Low levels of a sum of two powers, bounded by tangent power laws

In the continuum in three dimensions, H = −∇² + V(r) (ħ = 1, mass ½), with V(r) = √r − 4/√r. A level (n,ℓ) has n radial nodes and angular momentum ℓ. Bound (0,0), (0,1), (1,0), (0,2), (0,3), (2,0), (0,4), (2,1) and (3,0), with errors relative to each level's kinetic energy.

Bounds are rounded outwards (lower ones down, upper ones up). Errors and gaps come from the printed numbers.

Here V′ = (2/r + 0.5)/√r is positive, and V″ = −(3/r + 0.25)/r^(3/2). If V is a convex function of h(r), each tangent c + a h lies below V and bounds every level from below, by min–max. Concavity gives upper bounds. Any contact radius t is valid. The tables round the best t, and give the tangent's a and c, the level in the potential a h, and the bound that results. Errors are measured from the middle of the node count's intervals, in the last table.

For h = −1/r, rV″ + 2V′ = (1/r + 0.75)/√r is positive, so V is convex in h. Then a = 0.5√t (4 + t) and c = 1.5√t − 2/√t. The Coulomb levels give E ≥ c − 0.25a²/N², with N = n + ℓ + 1. This is best where t³V′ = 0.5t^(3/2) (4 + t) equals 2N².
level | N | t | a | c | level of a h | lower | error
(0,0) | 1 | 0.88 | 2.289 | −0.725 | −1.310 | −2.04 | 30%
(0,1) | 2 | 1.94 | 4.137 | 0.653 | −1.070 | −0.42 | 18%
(1,0) | 2 | 1.94 | 4.137 | 0.653 | −1.070 | −0.42 | 51%
(0,2) | 3 | 3 | 6.062 | 1.443 | −1.021 | 0.42 | 13%
(0,3) | 4 | 4 | 8.000 | 2.000 | −1.000 | 1.00 | 10%
(2,0) | 3 | 3 | 6.062 | 1.443 | −1.021 | 0.42 | 61%
(0,4) | 5 | 5 | 10.0623 | 2.4597 | −1.0125 | 1.447 | 8.5%
(2,1) | 4 | 4 | 8.000 | 2.000 | −1.000 | 1.00 | 49%
(3,0) | 4 | 4 | 8.000 | 2.000 | −1.000 | 1.00 | 66%

For h = r², rV″ − V′ = −(5/r + 0.75)/√r is negative, so V is concave in h. Then a = 0.25(4 + t)/t^(5/2) and c = 0.75√t − 5/√t. The oscillator gives E ≤ c + M√a, with M = 4n + 2ℓ + 3. This is best where t³V′ = 0.5t^(3/2) (4 + t) equals 0.5M².
level | M | t | a | c | level of a h | upper | error
(0,0) | 3 | 1.4 | 0.5821 | −3.338 | 2.289 | −1.04 | 49%
(0,1) | 5 | 2.5 | 0.16444 | −1.976 | 2.028 | 0.06 | 27%
(1,0) | 7 | 3.5 | 0.08181 | −1.269 | 2.002 | 0.74 | 56%
(0,2) | 7 | 3.5 | 0.08181 | −1.269 | 2.002 | 0.74 | 18%
(0,3) | 9 | 4.5 | 0.04947 | −0.766 | 2.002 | 1.24 | 14%
(2,0) | 11 | 5.5 | 0.03348 | −0.373 | 2.013 | 1.64 | 54%
(0,4) | 11 | 5.5 | 0.03348 | −0.373 | 2.013 | 1.64 | 10%
(2,1) | 13 | 6.4 | 0.02509 | −0.0791 | 2.0592 | 1.99 | 46%
(3,0) | 15 | 7.3 | 0.01962 | 0.176 | 2.101 | 2.28 | 53%

For h = −1/√r, rV″ + 3V′/2 = 0.5/√r is positive, so V is convex in h. Then a = 4 + t and c = 2√t. By scaling, E ≥ c + ε a^(4/3), where ε is a node-count bound for −∇² − 1/√r.
level | ε | t | a | c | level of a h | lower | error
(0,0) | −0.43805 | 1 | 5.0000 | 2.0000 | −3.7453 | −1.746 | 6.8%
(0,1) | −0.28662 | 2.1 | 6.1000 | 2.8983 | −3.1946 | −0.297 | 6.1%
(1,0) | −0.26321 | 2.4 | 6.400 | 3.098 | −3.128 | −0.03 | 15%
(0,2) | −0.22151 | 3.1 | 7.1000 | 3.5214 | −3.0228 | 0.498 | 5.3%
(0,3) | −0.18401 | 4.1 | 8.1000 | 4.0497 | −2.9933 | 1.056 | 4.6%
(2,0) | −0.19756 | 3.7 | 7.700 | 3.847 | −3.004 | 0.84 | 21%
(0,4) | −0.15918 | 5.1 | 9.1000 | 4.5166 | −3.0242 | 1.492 | 4.1%
(2,1) | −0.16942 | 4.7 | 8.700 | 4.336 | −3.031 | 1.30 | 20%
(3,0) | −0.16171 | 5 | 9.000 | 4.472 | −3.027 | 1.44 | 25%

For h = √r, rV″ + V′/2 = −2/r^(3/2) is negative, so V is concave in h. Then a = 4/t + 1 and c = −8/√t. By scaling, E ≤ c + ε a^(4/5), where ε is a node-count bound for −∇² + √r.
level | ε | t | a | c | level of a h | upper | error
(0,0) | 1.8334 | 1.2 | 4.333 | −7.303 | 5.925 | −1.37 | 23%
(0,1) | 2.3005 | 2.3 | 2.739 | −5.275 | 5.151 | −0.12 | 10%
(1,0) | 2.5507 | 3 | 2.3333 | −4.619 | 5.024 | 0.41 | 25%
(0,2) | 2.6576 | 3.3 | 2.21212 | −4.4039 | 5.0158 | 0.612 | 5.9%
(0,3) | 2.9545 | 4.3 | 1.9302 | −3.8579 | 5.0000 | 1.143 | 4.0%
(2,0) | 3.0512 | 4.6 | 1.8696 | −3.730 | 5.033 | 1.31 | 23%
(0,4) | 3.2124 | 5.3 | 1.75472 | −3.4750 | 5.0373 | 1.563 | 2.9%
(2,1) | 3.2859 | 5.6 | 1.714 | −3.381 | 5.057 | 1.68 | 16%
(3,0) | 3.4522 | 6.3 | 1.635 | −3.187 | 5.116 | 1.93 | 21%

A validated node count gives the true levels. They are shown with the gap between the best bounds above, the uncertified kinetic energy and mean radius, and the local power 1 + rV″/V′ there:
level | E between | envelope gap | ⟨T⟩ | ⟨r⟩ | power
(0,0) | −1.6601 and −1.6600 | 30% | 1.27 | 1.25 | −0.26
(0,1) | −0.2315 and −0.2314 | 17% | 1.07 | 2.31 | −0.13
(1,0) | 0.135 and 0.136 | 41% | 1.08 | 3.02 | −0.07
(0,2) | 0.5521 and 0.5522 | 11% | 1.02 | 3.35 | −0.04
(0,3) | 1.1027 and 1.1028 | 8.6% | 1.01 | 4.36 | 0.02
(2,0) | 1.062 and 1.063 | 44% | 1.06 | 4.77 | 0.04
(0,4) | 1.5338 and 1.5339 | 7.0% | 1.02 | 5.34 | 0.07
(2,1) | 1.509 and 1.510 | 36% | 1.05 | 5.77 | 0.09
(3,0) | 1.708 and 1.709 | 46% | 1.07 | 6.45 | 0.12

Of the eight steps between these levels in order of energy, the envelopes prove (0,0) < (0,1), (0,1) < (1,0), (1,0) < (0,2), (0,2) < (2,0) and (0,3) < (2,1). Convexity in −1/r itself (Baumgartner–Grosse–Martin) puts (1,0) above (0,1) and (3,0) above (2,1), in fact by 0.37 and 0.20. Concavity in r² puts (1,0) below (0,2), in fact by 0.42.